Error bounds on the dipole moment μ_y of morpholine

Morpholine, C₄H₉NO, has the SMILES C1COCCN1, whose order numbers its heavy atoms. The conformer taken has these (x, y, z) in Å and their images under x → −x: C1 (−1.21, −0.23, 0.58), C2 (−1.17, 0.23, −0.88), O3 (0, −0.24, −1.53), N6 (0, 0.27, 1.25), H on C1 (−1.28, −1.34, 0.60), H on C1 (−2.09, 0.18, 1.08), H on C2 (−2.02, −0.18, −1.44), H on C2 (−1.22, 1.33, −0.91), H on N6 (0, −0.02, 2.22). Ĥ is the Coulomb Hamiltonian of 8 electrons (40 more are frozen) in 8 orbitals: 9a″² 13a′² 14a′² 15a′² of Hartree–Fock (RHF) in cc-pVDZ, and the span of their 4 most occupied MP2 natural virtuals. Its rounded integrals define a finite-basis problem, not the continuum one. Energies are in mEh, with totals counted from E(RHF) = −286.018 Eh. The Fock levels are 9a″ −486 (33% on H), 13a′ −454 (42% on O3), 14a′ −411 (47% on O3), 15a′ −370 (63% on N6), 10a″ 652 (43% on N6), 16a′ 855, 17a′ 941 and 18a′ 956. Percentages are uncertified weights of orbitals on atoms (all H together) and, below, of vectors in excitations i → a of the RHF determinant (only the largest are listed).

ψ is the lowest of 924 ¹A′ states (in Cs), and A is the dipole moment μ_y, Σqy over all charges q, about the centre of nuclear charge (in D). Operators are projected on these states. Enclose ⟨A⟩ in ψ from the means E, a and standard deviations σ, Δ of Ĥ, A in trial states φ: configuration interaction with at most a given number of unpaired electrons, the seniority. A sharp floor under the second level may be used. Bounds are rounded outwards. Widths are taken from the printed bounds; other table entries, intermediate steps and diagnostics use unrounded values.

As an exception, ratios quoted in the text come from the printed numbers. Bounds on sin θ and the margin after ± are rounded up, and the worst-case cos θ down.

The one-electron matrix of A has the rounded eigenvalues −1.7, −1.32, −1.16, −0.19, 0.19, 0.49, 0.66, 0.93, and the frozen electrons add 1.75. Filling the unrounded ones from either end with 4 pairs gives A₋ = −7 ≤ A ≤ A₊ = 6.3. Shell by shell, RHF gives 1.7477 (frozen electrons) − 2×0.1242 (9a″) − 2×0.3701 (13a′) − 2×0.0794 (14a′) − 2×0.4003 (15a′) ≈ −0.200. The determinant's Δ² = 2×0.901² (9a″ → 10a″) + 2×0.805² (13a′ → 17a′) + 2×0.539² (14a′ → 17a′) + 2×0.532² (15a′ → 16a′) + 2×0.450² (15a′ → 18a′) + 2×0.379² (13a′ → 18a′) + … ≈ 2.21², and its σ² = 241² is 11% 13a′ 14a′ → 16a′ 17a′, 9.0% 13a′ 14a′ → 17a′ 18a′ and 8.8% 14a′² → 17a′². The second ¹A′ level (77% 9a″ → 10a″), rounded down, is β = 818. A verified Cholesky factorization of Ĥ − β plus a rank-one term proves that only ψ lies below it (this step needs the whole matrix, and is not timed below).

Write ψ = φ cos θ + χ sin θ, with χ ⊥ φ. Any admixture of levels above β adds to the spread of φ's energy, so (Temple, Eckart) tan θ ≤ σ/(β − E), which for seniority 0 is 206.3/(818 + 7.9): at worst, sin θ = 0.2424 and cos θ = 0.9701. If B ⪰ 0 has mean b in φ, Cauchy–Schwarz gives ⟨B⟩ ≥ ⟨ψ|B|φ⟩²/b ≥ (b cos θ − Δ sin θ)²/b for a positive bracket (Weinhold). Here a = −0.20 and Δ = 2.162. For B = A + 7 the bracket is 6.80×0.9701 − 2.162×0.2424 = 6.07, so ⟨A⟩ ≥ −7 + 6.07²/6.80 ≈ −1.6. For B = 6.3 − A the bracket is 6.50×0.9701 − 2.162×0.2424 = 5.78, so ⟨A⟩ ≤ 6.3 − 5.78²/6.50 ≈ 1.2. Without Δ, the bound a ± (A₊ − A₋) sin θ = −0.20 ± 3.23 is 2.3 times as wide.

The same steps for each trial state, with the milliseconds taken to find it, give:
φ | dimension | ms | E | σ | a | Δ | sin θ ≤ | lower | upper
RHF | 1 | <0.1 | 0.0 | 241 | −0.20 | 2.21 | 0.283 | −1.9 | 1.5
seniority 0 | 70 | 0.4 | −7.9 | 206 | −0.20 | 2.16 | 0.243 | −1.6 | 1.2
seniority 2 | 390 | 6 | −15.6 | 156 | −0.20 | 2.13 | 0.185 | −1.2 | 0.8
seniority 4 | 750 | 43 | −27.2 | 12.0 | −0.21 | 2.05 | 0.0143 | −0.28 | −0.15
seniority 6 | 910 | 87 | −27.2 | 7.68 | −0.215 | 2.05 | 0.00909 | −0.253 | −0.177

Every interval contains the RHF value, −0.2001, so the direction of the correlation shift is not decided. ⟨A⟩ is negative, as seniority 4 is the first to prove. The width at seniority 6 is 5.2 times 0.0147, the distance from RHF's −0.2001 to the uncertified true −0.2148.

Diagonalization (uncertified) gives E₀ = −27.20 and ⟨A⟩ = −0.2148, and locates the slack. For some of the trial states, the table compares the bound on sin θ that an exact E₀ would allow with the true value, and then shows what the error χ is made of and how much it changes ⟨A⟩:
φ | E − E₀ | Eckart's √((E − E₀)/(β − E₀)) | true sin θ | χ | unsigned cosine of χ and (A − a)φ | linear term, sin 2θ ⟨χ, Aφ⟩ | ⟨A⟩ − a
seniority 0 | 19 | 0.16 | 0.095 | 98% doubles | 0.034 | −0.014 | −0.014
seniority 2 | 12 | 0.12 | 0.075 | 98% doubles | 0.035 | −0.011 | −0.011
seniority 4 | 0.037 | 0.0067 | 0.0031 | 73% quadruples | 0.0061 | −7.9×10⁻⁵ | −7.9×10⁻⁵
seniority 6 | 0.015 | 0.0042 | 0.0019 | 99% quadruples | 0.0043 | −3.4×10⁻⁵ | −3.4×10⁻⁵

At seniority 2, the bound on sin θ is 2.5 times the truth: it allows for an error only 845 above E₀, while the root-mean-square excitation is 2080. For seniority 2, (A − a)φ is 99% singles and χ mainly doubles, and taking the two as parallel overstates the linear term 29-fold.

With seniority 6's sin θ ≤ 0.00909, other observables are bounded too:
observable | range | RHF | a | Δ | lower | upper
occupation of 10a″, the number of electrons in that orbital | [0, 2] | 0 | 0.0047 | 0.0842 | 0.0033 | 0.0065
number of promoted electrons, the total occupation of the orbitals that RHF leaves empty | [0, 8] | 0 | 0.0259 | 0.227 | 0.0219 | 0.0307